NO¹⁴⁺ at a bond length of 0.2, 2pσ state: a lower bound for an excited state, by cutting at its nodes

An electron moves around two fixed nuclei on the z axis: A, of charge 8, at z = −0.1, and B, of charge 7, at z = 0.1. Its distances are a from A and b from B. In atomic units, without the constant Coulomb energy between A and B,
  H = −∇²/2 + V, with V = −8/a − 7/b.
Use the prolate spheroidal coordinates λ = 5(a + b) and μ = 5(a − b), and let p = λ² − μ², so that λ ≥ 1, −1 ≤ μ ≤ 1 and V = 10μ/p − 150λ/p. The eigenfunctions with angular momentum 0 about the axis can be taken to be a function of λ times a function of μ. E is the energy of the one with no nodes in λ and one node in μ, named here by its united-atom limit. Numerically, E ≈ −34.9790 (computed). The task is to prove E ≥ −35.02 without a basis set.

On functions of λ and μ, 0.02p(H + 35.02) acts as the sum of
  L = −(λ² − 1)∂²/∂λ² − 2λ∂/∂λ + 0.7004λ² − 3λ and
  M = −(1 − μ²)∂²/∂μ² + 2μ∂/∂μ + 0.2μ − 0.7004μ².
Let F be L's eigenvalue with no nodes, and G be M's with one node. If −35.02 is replaced by a higher energy, F + G falls, because p > 0, and it vanishes at E. So the claim is that F + G ≥ 0. Numerically F ≈ −1.57878 and G ≈ 1.58169, so the two lower bounds can afford to lose 0.00291 between them.

To bound an eigenvalue with n nodes, cut the range at any n points. Vanishing there is n conditions, so by the min–max principle the eigenvalue is at least the lowest of the pieces' own lowest eigenvalues, for functions that vanish at the cuts. Nothing is lost if the cuts are at the true nodes. By Barta's inequality, a piece's lowest eigenvalue is at least the infimum of w = Lφ/φ, or Mφ/φ, for any smooth φ that is positive inside it. Take φ to be exp(−S) times a factor that vanishes at the cuts, with separate coefficients in S on each piece. Each round works on one variable, and first tries moving its cuts, if any are free to move. If there are none, or that wins back too little of the loss, it adds a term instead. The terms to try are drawn at random from a short list, with some constants sized from the computed mean of λ. They are judged by the total over the pieces, since moving the cuts can share out a gain. Optimized values are only computed. The losses come from the printed numbers, as does the final percentage, which is rounded up.

λ needs no cut.
On λ ≥ 1, with φ = exp(−αλ),
  w = −α²(λ² − 1) + (2α − 3)λ + 0.7004λ².
The best choice is α ≈ 0.531, for which inf w ≈ −1.96.

First cut μ at the node of the united atom's spherical harmonic, μ = 0.
On −1 ≤ μ ≤ 0, with φ = −μ exp(−αμ),
  w = 2α(1 − μ²)/μ + 2 − α²(1 − μ²) + (0.2 − 2α)μ − 0.7004μ².
The best choice is α ≈ 0.000, for which inf w ≈ 1.10.
On 0 ≤ μ ≤ 1, with φ = μ exp(−αμ),
  w = 2α(1 − μ²)/μ + 2 − α²(1 − μ²) + (0.2 − 2α)μ − 0.7004μ².
The best choice is α ≈ 0.000, for which inf w ≈ 1.50.

Round 1. The bounds lose 0.38 on F and 0.48 on G, so work on G. The lowest piece is −1 ≤ μ ≤ 0. A piece's level rises as it shrinks, so adjust the cut numerically, towards equal bounds. Rounded, the new cut is at μ = −0.05, and inf w on the pieces is 1.305 and 1.304.

Round 2. The bounds lose 0.38 on F and 0.28 on G, so work on F. The best S is about 0.53λ, for which w is −1.35, −1.89, −1.47, 7.65 and 60.35 at λ = 1.1, 1.9, 3.4, 7.1 and 14.5. Try another term in S:
  term | inf w
  λ² | not tried, as it would send w to −∞ for large λ
  1/λ | −1.7432
  ln(1 + λ) | −1.6154
  1/(3 + λ) | −1.6059
Keep 1/(3 + λ), so that S = αλ + β/(3 + λ).

Round 3. The bounds lose 0.027 on F and 0.28 on G, so work on G. An attempt to move the cut gains little. The piece whose bound is furthest below its own computed level is −0.05 ≤ μ ≤ 1, where the best S is about 0.0502μ, for which w is 2.01, 1.98, 1.83, 1.66 and 1.44 at μ = 0, 0.2, 0.5, 0.7 and 0.9. Try another term in S:
  term | inf w on each piece
  ln(1 + μ²) | 1.512, 1.531
  ln(2 + μ) | 1.536, 1.583
  μ³ | 1.527, 1.541
  1/(2 − μ) | 1.555, 1.539
  ln(2 − μ) | 1.560, 1.558
Keep ln(2 + μ), which has the highest total, so that S = αμ + β ln(2 + μ).

Round 4. The bounds lose 0.027 on F and 0.046 on G, so work on G. The lowest piece is −1 ≤ μ ≤ −0.05. A piece's level rises as it shrinks, so adjust the cut numerically, towards equal bounds. Rounded, the new cut is at μ = −0.058, and inf w on the pieces is 1.5619 and 1.5629.

Round 5. The bounds lose 0.027 on F and 0.020 on G, so work on F. The best S is about 0.798λ + 6.47/(3 + λ), for which w is −1.540, −1.605, −1.556, −1.603 and 0.505 at λ = 1.1, 1.9, 3.4, 7.1 and 14.5. Try another term in S:
  term | inf w
  ln(3 + λ) | −1.58942
  ln(λ) | −1.58065
  λ³ | not tried, as it would send w to −∞ for large λ
  ln(1 + λ) | −1.60402
  λ² | not tried, as it would send w to −∞ for large λ
Keep ln(λ), so that S = αλ + β/(3 + λ) + γ ln(λ).

Round 6. The bounds lose 0.0019 on F and 0.020 on G, so work on G. An attempt to move the cut gains little. The piece whose bound is furthest below its own computed level is −1 ≤ μ ≤ −0.058, where the best S is about −0.0912μ + 0.29 ln(2 + μ), for which w is 1.620, 1.576, 1.638, 1.710 and 1.768 at μ = −1, −0.7, −0.5, −0.3 and −0.1. Try another term in S:
  term | inf w on each piece
  μ² | 1.5915, 1.5732
  μ⁶ | 1.5840, 1.5695
  1/(2 + μ) | 1.5858, 1.5716
  ln(1 + μ²) | 1.5881, 1.5728
Keep μ², which has the highest total, so that S = αμ + β ln(2 + μ) + γμ².

Round 7. The bounds lose 0.0019 on F and 0.0085 on G, so work on G. The lowest piece is −0.058 ≤ μ ≤ 1. A piece's level rises as it shrinks, so adjust the cut numerically, towards equal bounds. Rounded, the new cut is at μ = −0.05473, and inf w on the pieces is 1.58148 and 1.58149.

The bounds are now about −1.58065 and 1.58148, whose sum is safely positive. So it is enough to prove F ≥ −1.581 and G ≥ 1.581. On each piece, try subsets of the terms, and keep the fewest that leave room for rounding. Round their coefficients one at a time, optimizing the rest again. With these rounded coefficients, each piece's inequality is one for a polynomial on an interval, and is proved by Bernstein subdivision:
  λ ≥ 1: φ = exp(−S) with S = 0.7974λ + 4.54/(3 + λ) − 0.154 ln(λ) gives w ≥ −1.581
  −1 ≤ μ ≤ −0.05473: φ = (−0.05473 − μ) exp(−S) with S = 0.055μ − 0.016 ln(2 + μ) − 0.072μ² gives w ≥ 1.581
  −0.05473 ≤ μ ≤ 1: φ = (0.05473 + μ) exp(−S) with S = 0.1 ln(2 + μ) − 0.063μ² gives w ≥ 1.581
Hence F + G ≥ 0, and E ≥ −35.02, which is within 0.12% of the computed E.